Closing an energy window from both sides: 7 electrons in 6 orbitals of CH₃O···H···SCH₃ with H1 2.25 Å from O and 1.34 Å from S

The reacting complex CH₃O···H···SCH₃, with H1 2.25 Å from O and 1.34 Å from S, in a straight line. Its heavy atoms lie in the xy plane. Bond lengths in Å: O–C3 1.41. We keep 7 electrons in 6 atom-centred combinations of ROHF/6-31G* orbitals of the doublet, and freeze the other 36. They are 1 = sp(O→C3), 2 = sp(C3→O), 3 = s(H1), 4 = sp(S→H1), 5 = pz(S), 6 = p(O).

H = Σ h_pq E_pq + ½ Σ (pq|rs)(E_pq E_rs − δ_qr E_ps), where E_pq = a_p†a_q + b_p†b_q, and a and b annihilate up and down electrons. Our bounds are for this finite model, defined by these rounded integrals, with h_pq = h_qp, (pq|rs) = (qp|rs) = (rs|pq) and all others zero. All energies are in millihartree.
h11 = −2916, h22 = −1990, h33 = −2270, h44 = −2261, h55 = −2000, h66 = −2539, h12 = −514, h13 = 9, h14 = −16, h16 = −22, h23 = −7, h24 = −2, h26 = −20, h34 = −393, h36 = −17, h46 = −4
(11|11) = 1054, (11|22) = 533, (11|33) = 232, (11|44) = 157, (11|55) = 141, (11|66) = 779, (22|22) = 752, (22|33) = 190, (22|44) = 138, (22|55) = 127, (22|66) = 417, (33|33) = 799, (33|44) = 432, (33|55) = 316, (33|66) = 246, (44|44) = 606, (44|55) = 456, (44|66) = 162, (55|55) = 464, (55|66) = 144, (66|66) = 775
(12|12) = 18, (16|16) = 75, (26|26) = 4, (34|34) = 16, (35|35) = 3, (36|36) = 2, (45|45) = 43
(11|12) = 18, (11|13) = 3, (11|14) = 1, (11|16) = −2, (11|23) = −2, (11|24) = 3, (11|26) = 1, (11|34) = 2, (11|36) = −17, (11|46) = 8, (22|12) = 35, (22|13) = 1, (22|14) = 1, (22|16) = −1, (22|23) = −5, (22|24) = 3, (22|26) = 1, (22|34) = 3, (22|36) = −4, (22|46) = 2, (33|12) = 1, (33|13) = 3, (33|14) = 1, (33|16) = 11, (33|23) = −3, (33|24) = −2, (33|26) = 8, (33|34) = 31, (33|36) = −2, (33|46) = −2, (44|12) = 1, (44|13) = 1, (44|16) = 5, (44|23) = −1, (44|24) = −2, (44|26) = 4, (44|34) = 27, (44|36) = −2, (44|46) = −1, (55|12) = 1, (55|16) = 4, (55|24) = −2, (55|26) = 3, (55|34) = 1, (66|12) = −2, (66|13) = 3, (66|16) = −2, (66|23) = −1, (66|24) = 2, (66|26) = 1, (66|34) = 2, (66|36) = −14, (66|46) = 8
(13|16) = −3, (14|16) = 1, (16|26) = 4, (16|36) = 1, (16|46) = 1, (26|36) = 1, (34|36) = −1, (35|45) = 2, (45|56) = 1

We want a narrow window on the energy E of the lowest doublet. Is the lower bound or the trial state more at fault? The variational 2-RDM (two-electron reduced density matrix) lower bound, or bootstrap, is a semidefinite program. Its unknowns are the one- and two-body moments (expectation values), and it minimizes ⟨H⟩ under conditions that the true state meets. The moments that it finds, the minimizer, need not be those of any state. They can be taken real, and averaged over spin rotations and the changes of orbitals' signs that leave H unchanged. For an open shell, averaging over rotations makes the program smaller but the bound weaker. We start with the sum rules ⟨N⟩ = 7, ⟨E_pq N⟩ = 7⟨E_pq⟩ and ⟨S²⟩ = ¾, and with ⟨O†O⟩ ≥ 0 for every O that removes two electrons (the P condition), adds two (Q) or moves one (G). At each step we try further conditions, going on to larger ones, up to a limit, if none gains much. We shortlist them by their results, and from that list keep the cheapest that gains at least half as much as the best. We then try some larger trial states, and take the smallest that would gain more than that condition did. As if full CI were out of reach, we allow at most 178 coefficients.

For orbital 1, say, α1 = a1†a1, β1 = b1†b1, α1′ = 1 − α1, n1 = E11, m1 = 2 − n1, q1 = n1 − 1, S1 is its spin, and s1 projects on single occupation. A configuration lists the number of electrons in each orbital. The upper bound comes from a cheap configuration-interaction (CI) trial state, here CI with a fixed number of electrons in each group of orbitals (2 in {1,2}, 2 in {3,4}, 2 in {5}, 1 in {6}), at −11365.088. Its main configurations, with their weights rounded down, are 111121 32.0%, 201121 21.2%, 110221 12.8%, 112021 9.3%, 200221 8.7%, 202021 6.0%. We pair the orbitals whose charges are most anticorrelated in the minimizer, and later add configurations in order of their gains in perturbation theory. Numbers are computed in floating point unless they are called proved. Proved bounds are rounded outwards. Unproved energies and gains can be off by 1 in their last digit, as we round them so that they add up. Working uses the printed numbers, an expectation value given without working uses the unrounded moments, and a 0 may be a small number rounded.

Step 1. P, Q and G give −11371.123, which leaves a gap of 6.035. We show a few of the moments, rounded, in units of 10⁻⁴. We mostly pick ones that differ a lot from the trial state's, or that a test below depends on.
moment | meaning | trial state | minimizer
S1·S2 | spin correlation of sp(O→C3) and sp(C3→O) | −4055 | −4090
S1·S6 | spin correlation of sp(O→C3) and p(O) | 297 | 430
S2·S6 | spin correlation of sp(C3→O) and p(O) | −321 | −435
S3·S6 | spin correlation of s(H1) and p(O) | 16 | −110
S4·S6 | spin correlation of sp(S→H1) and p(O) | −16 | 113
E63 | an electron from s(H1) to p(O) | 0 | 720
E45² | a pair from pz(S) to sp(S→H1) | 0 | −159
Against the trial state, the minimizer changes the terms of H that move no electrons by −1.33. Among the others, it saves most on moving an electron from s(H1) to p(O) (−7.35).

Erdahl's T1 condition is ⟨O†O + OO†⟩ ≥ 0 for any sum O of products of three annihilators. The three-body terms cancel. T2 is like T1, but for products of a creator followed by two annihilators. The negative eigenvalues of the whole T1 matrix, over spin orbitals, add up to −519 in those units, with most weight on products of the orbitals 126 (18%), 346 (9%), 134 (6%) and 234 (5%). Those of T2 add up to −2855, led by 6†12 (5%), 1†12 (5%), 2†12 (4%) and 1†16 (4%).

To find the numbered tests, we scan thousands of simple inequalities at the minimizer, and pick a few that it breaks, favouring short ones with a large estimated gain.

(1) This tests the spins and occupations of sp(O→C3), sp(C3→O) and p(O) with the T1 operators u = a1a2b6 and v = a1b2a6, writing (u,v) for ⟨u†v + vu†⟩.
(u,u) = ⟨α1α2β6 + α1′α2′β6′⟩ = ⟨¼ + ¼ q1q2 + ¼ q1q6 + ¼ q2q6 + ⅓ S1·S2 − ⅓ S1·S6 − ⅓ S2·S6⟩ = 2500 + ¼(−4541) + ¼(−36) + ¼(36) + ⅓(−4090) − ⅓(430) − ⅓(−435) ≈ 3.1
(v,v) = ⟨α1β2α6 + α1′β2′α6′⟩ = ⟨¼ + ¼ q1q2 + ¼ q1q6 + ¼ q2q6 − ⅓ S1·S2 + ⅓ S1·S6 − ⅓ S2·S6⟩ = 2500 + ¼(−4541) + ¼(−36) + ¼(36) − ⅓(−4090) + ⅓(430) − ⅓(−435) ≈ 3016
(u,v) = ⟨−a2†b6†b2a6⟩ = ⟨⅔ S2·S6⟩ = ⅔(−435) = −290
For O = 11u + v, (O,O) = 121(3.1) + 3016 + 22(−290) ≈ −2989, which is impossible. The trial state gives 110.

Braces limit O to some orbitals. Three sets in braces give the orbitals for each of O's three factors. Doublet or quartet limits O to that spin. We can ask that a few orbitals have a positive reduced density matrix, with only the electron numbers and spins that the other orbitals can complete. Its higher moments are new unknowns, shared with any other condition on those orbitals.
A condition's cost is its number of Lagrange multipliers: one for an equation or inequality, and r(r + 1)/2 for each spin block with r rows, which makes 2034 for P, Q and G. Its least eigenvalue is that of its matrix at the current minimizer, in the moments' units, with a row for each distinct product of operators. Its gain is the rise in the bound when we add it and solve again. A density matrix has a row for each allowed state. Higher moments are chosen to make the least eigenvalue as large as possible, even where kept conditions share them.
To search for good orbitals for a type of condition, we estimate the gains of many choices, solve with up to three of the most promising, and list the best. Other candidates may just take the orbitals of a numbered test. In all we solve with 8 conditions, and list 4.
condition | cost | least eigenvalue | gain
doublet T2 on {6}†{1}{2} | 3 | −41 | 0.472
T1 on {1,2,6} | 37 | −41 | 1.559
quartet T1 on {1,2,3,4,6} | 55 | −6.2 | 0.111
density matrix of {1,2,6} | 104 | −4.4 | 1.820
We keep T1 on {1,2,6}, and the gap falls to 4.476.

We can also lower the upper bound. The trial state has 17 coefficients, one for each spin-adapted configuration, and we try some with more.
trial state | coefficients | fall in energy
the same CI with 202120, 201220 and 110122 added | 21 | 0.640
the same CI with 202120, 201220, 110122, 112120, 111220, 200122, 112201 and 111022 added | 30 | 2.084
CI with at most one singly occupied orbital | 60 | −1292.650
We move to the same CI with 202120, 201220, 110122, 112120, 111220, 200122, 112201 and 111022 added, at −11367.172, and the gap falls to 2.392.

Step 2.
moment | meaning | trial state | minimizer
q1q6 | excess electrons in sp(O→C3) times excess electrons in p(O) | −7 | −20
S3·S6 | spin correlation of s(H1) and p(O) | −18 | −125
S4·S6 | spin correlation of sp(S→H1) and p(O) | 18 | 124
E63 | an electron from s(H1) to p(O) | 410 | 678
E12E31 | electrons from sp(C3→O) to sp(O→C3) and from sp(O→C3) to s(H1) | 0 | −325

The negative eigenvalues of T1 add up to −447, led by 126 (13%), 134 (10%), 346 (9%) and 234 (7%). Those of T2 add up to −1785, led by 6†34 (4%), 6†12 (4%), 2†34 (3%) and 1†16 (3%).

(2) This tests the amplitude for moving an electron from sp(C3→O) to s(H1) with the T1 operators u = a1a2a6 and v = a1a3a6.
(u,u) = ⟨α1α2α6 + α1′α2′α6′⟩ = ⟨¼ + ¼ q1q2 + ¼ q1q6 + ¼ q2q6 + ⅓ S1·S2 + ⅓ S1·S6 + ⅓ S2·S6⟩ = 0
(v,v) = ⟨α1α3α6 + α1′α3′α6′⟩ = ⟨¼ + ¼ q1q3 + ¼ q1q6 + ¼ q3q6 + ⅓ S1·S3 + ⅓ S1·S6 + ⅓ S3·S6⟩ = 2490
(u,v) = ⟨−a3†a2 + a3†a2α1 + a3†a2α6⟩ = ⟨−⅙ E32 + ⅙ E32q1 + ⅙ E32q6 − ⅙ E12E31 − ⅙ E62E36⟩ = 95
For O = 20u − v, (O,O) = 400(0) + 2490 − 40(95) = −1310, which is impossible. The trial state gives 2538. Mixing in 1310/3848 ≈ 34% of the trial state would repair it, so alone it can close at most that much of the gap.

We solve with 23 conditions, and list 9. From a long list like this one we also drop some at random, but never the best of all.
condition | cost | least eigenvalue | gain
(2) alone | 1 | – | 0.043
quartet T1 on {1,2,3,4,6} | 55 | −13 | 0.252
density matrix of {1,2,6} | 104 | −0.48 | 0.261
T2 on {1,6}†{1,3}{2,3} | 126 | −5.3 | 0.237
density matrices of {1,2,6} and {3,4,6} | 208 | −3.2 | 0.283
T1 on {1,2,3,6} | 220 | −23 | 0.485
density matrices of {1,2,3}, {1,2,6}, {2,4,6} and {3,4,6} | 416 | −3.2 | 0.468
T1 on {1,2,3,4,6} | 875 | −35 | 0.639
quartet T2 on {1,2,3,4,6} | 1275 | −28 | 0.501
The last addition has raised the gain of quartet T1 on {1,2,3,4,6} from 0.111 to 0.252. We keep T1 on {1,2,3,6}, and the gap falls to 1.907.

trial state | coefficients | fall in energy
the same CI with 201022, 020122 and 202201 added | 33 | 0.619
the same CI with 201022, 020122, 202201, 022120, 021220, 101221, 021022 and 102121 added | 40 | 1.155
We move to the same CI with 201022, 020122 and 202201 added, at −11367.791, and the gap falls to 1.288.

Step 3.
moment | meaning | trial state | minimizer
S3·S6 | spin correlation of s(H1) and p(O) | −29 | −115
S4·S6 | spin correlation of sp(S→H1) and p(O) | 29 | 113
E31 | an electron from sp(O→C3) to s(H1) | 0 | −194
E63 | an electron from s(H1) to p(O) | 525 | 671
E34E63 | electrons from sp(S→H1) to s(H1) and from s(H1) to p(O) | 501 | 672
Against the trial state, the minimizer changes the terms of H that move no electrons by +0.48. Among the others, it saves most on moving an electron from s(H1) to p(O) (−1.37), then an electron from sp(O→C3) to s(H1) (−0.65).

The negative eigenvalues of T1 add up to −410, led by 134 (12%), 126 (9%), 234 (9%) and 346 (7%). Those of T2 add up to −2006, led by 3†14 (4%), 4†23 (3%), 3†34 (3%) and 4†34 (3%).

(3) This tests the amplitude for moving an electron from sp(S→H1) to p(O) with the T1 operators u = a3a4b6, v = a3a6b6 and w = a3b4a6.
(u,u) = ⟨α3α4β6 + α3′α4′β6′⟩ = ⟨¼ + ¼ q3q4 + ¼ q3q6 + ¼ q4q6 + ⅓ S3·S4 − ⅓ S3·S6 − ⅓ S4·S6⟩ = 4
(v,v) = ⟨α3α6β6 + α3′α6′β6′⟩ = ⟨½ − ½ s6 + ½ q3q6⟩ = 11
(w,w) = ⟨α3β4α6 + α3′β4′α6′⟩ = ⟨¼ + ¼ q3q4 + ¼ q3q6 + ¼ q4q6 − ⅓ S3·S4 + ⅓ S3·S6 − ⅓ S4·S6⟩ = 2861
(u,v) = ⟨−a6†a4 + a6†a4α3 + a6†a4β6⟩ = ⟨−⅓ E64 + ½ E64n6 + ⅙ E64q3 − ⅙ E34E63⟩ = −9
(u,w) = ⟨−a4†b6†b4a6⟩ = ⟨⅔ S4·S6⟩ = 75
(v,w) = ⟨b6†b4 − b6†b4α3 − b6†b4α6⟩ = ⟨⅙ E64 − ½ E64n6 − ⅓ E64q3 − ⅙ E34E63⟩ = −169
For O = 20u + 20v + w, (O,O) = 400(4) + 400(11) + 2861 + 800(−9) + 40(75) + 40(−169) = −2099, which is impossible. The trial state gives 864.

T2′ extends T2 by letting each of its two squares add its own single annihilators, on any of the same orbitals, to O.
We solve with 17 conditions, and list 9.
condition | cost | least eigenvalue | gain
T1 on {3}{6}{4,6} | 7 | −4.2 | 0.012
(3) for every choice of orbitals | 120 | – | 0.006
density matrices of {1,2,5}, {3,4,5} and {3,4,6} | 312 | −1.6 | 0.050
T2 on {3,4,6} | 423 | −17 | 0.035
density matrix of {1,3,4,6} | 846 | −0.52 | 0.250
T1 on {1,2,3,4,6} | 875 | −44 | 0.154
T2′ on {1,2,3,4,6}†{1,3,6}{1,3,4,6} | 4120 | −71 | 0.243
T2′ on {1,2,3,4,6}†{1,2,3,6}{2,3,4,6} | 9150 | −105 | 0.341
T2′ on {1,2,3,4,6} | 10455 | −111 | 0.349
We keep the density matrix of {1,3,4,6}, and the gap falls to 1.038.

trial state | coefficients | fall in energy
the same CI with 021022, 022120 and 021220 added | 36 | 0.408
the same CI with 021022, 022120, 021220, 101221, 022201, 102121, 011221 and 210121 added | 45 | 0.699
We move to the same CI with 021022, 022120 and 021220 added, at −11368.199, and the gap falls to 0.630.

Step 4.
moment | meaning | trial state | minimizer
m5 | holes in pz(S) | 3 | 8
q3 | excess electrons in s(H1) | −652 | −643
S1·S3 | spin correlation of sp(O→C3) and s(H1) | −1 | −3
E31 | an electron from sp(O→C3) to s(H1) | 0 | −195
E45² | a pair from pz(S) to sp(S→H1) | −104 | −149

The negative eigenvalues of T1 add up to −153, led by 126 (26%), 346 (15%), 124 (7%) and 234 (7%). Those of T2 add up to −598, led by 6†12 (7%), 6†34 (6%), 1†16 (5%) and 2†26 (4%).

We solve with 8 conditions, and list 7.
condition | cost | least eigenvalue | gain
quartet T1 | 210 | −5.2 | 0.013
density matrix of {1,2,3,6} | 846 | −0.15 | 0.093
density matrices of {1,2,3,6} and {2,3,4,6} | 1692 | −0.18 | 0.106
all of T1 | 2695 | −23 | 0.072
T2′ on {1,2,3,4,6} | 10455 | −37 | 0.109
doublet T2 on {1,2,3,4,5,6}†{1,2,3}{1,2,3,4,5,6} | 13203 | −27 | 0.076
all of T2 | 27531 | −32 | 0.091
We keep the density matrix of {1,2,3,6}, and the gap falls to 0.537.

trial state | coefficients | fall in energy
the same CI with 101221, 022201 and 102121 added | 41 | 0.189
the same CI with 101221, 022201, 102121, 011221, 210121, 120121, 012121 and 211021 added | 51 | 0.435
We move to the same CI with 101221, 022201 and 102121 added, at −11368.388, and the gap falls to 0.348.

We stop here, as the conditions' gains have become small next to their total so far.

These four additions cost 1949. Leaving out each addition in turn would lose 0.000, 0.000, 0.129 and 0.093. So T1 on {1,2,3,6}, for one, could now be dropped. For comparison, with the last trial state, P, Q and G would leave 0.486 with all of T1 at a cost of 2695, or 0.332 with all of T2′ at a cost of 30201.

For the member of the multiplet with Sz = S, which S₊ annihilates, instead of the average over rotations, P, Q and G alone would cost 5772 and leave an energy gap of 0.504.

For the conditions that we kept, the Lagrange multipliers write H as a constant plus terms with nonnegative expectation values (a sum-of-squares certificate, too long to print). Rounding them and the trial state, checking in exact arithmetic and rounding the result outwards proves −11368.737 ≤ E ≤ −11368.387.
Evaluating the certificate in the trial state shows where the remaining gap is, rounded so as to add up: 0.002 in P, 0.021 in Q, 0.026 in G, 0.081 in the density matrix of {1,3,4,6} and 0.218 in the density matrix of {1,2,3,6}. The other conditions have under 0.001 each. Full CI, which is affordable here, gives −11368.711, so 0.323 of the gap is the trial state's own error.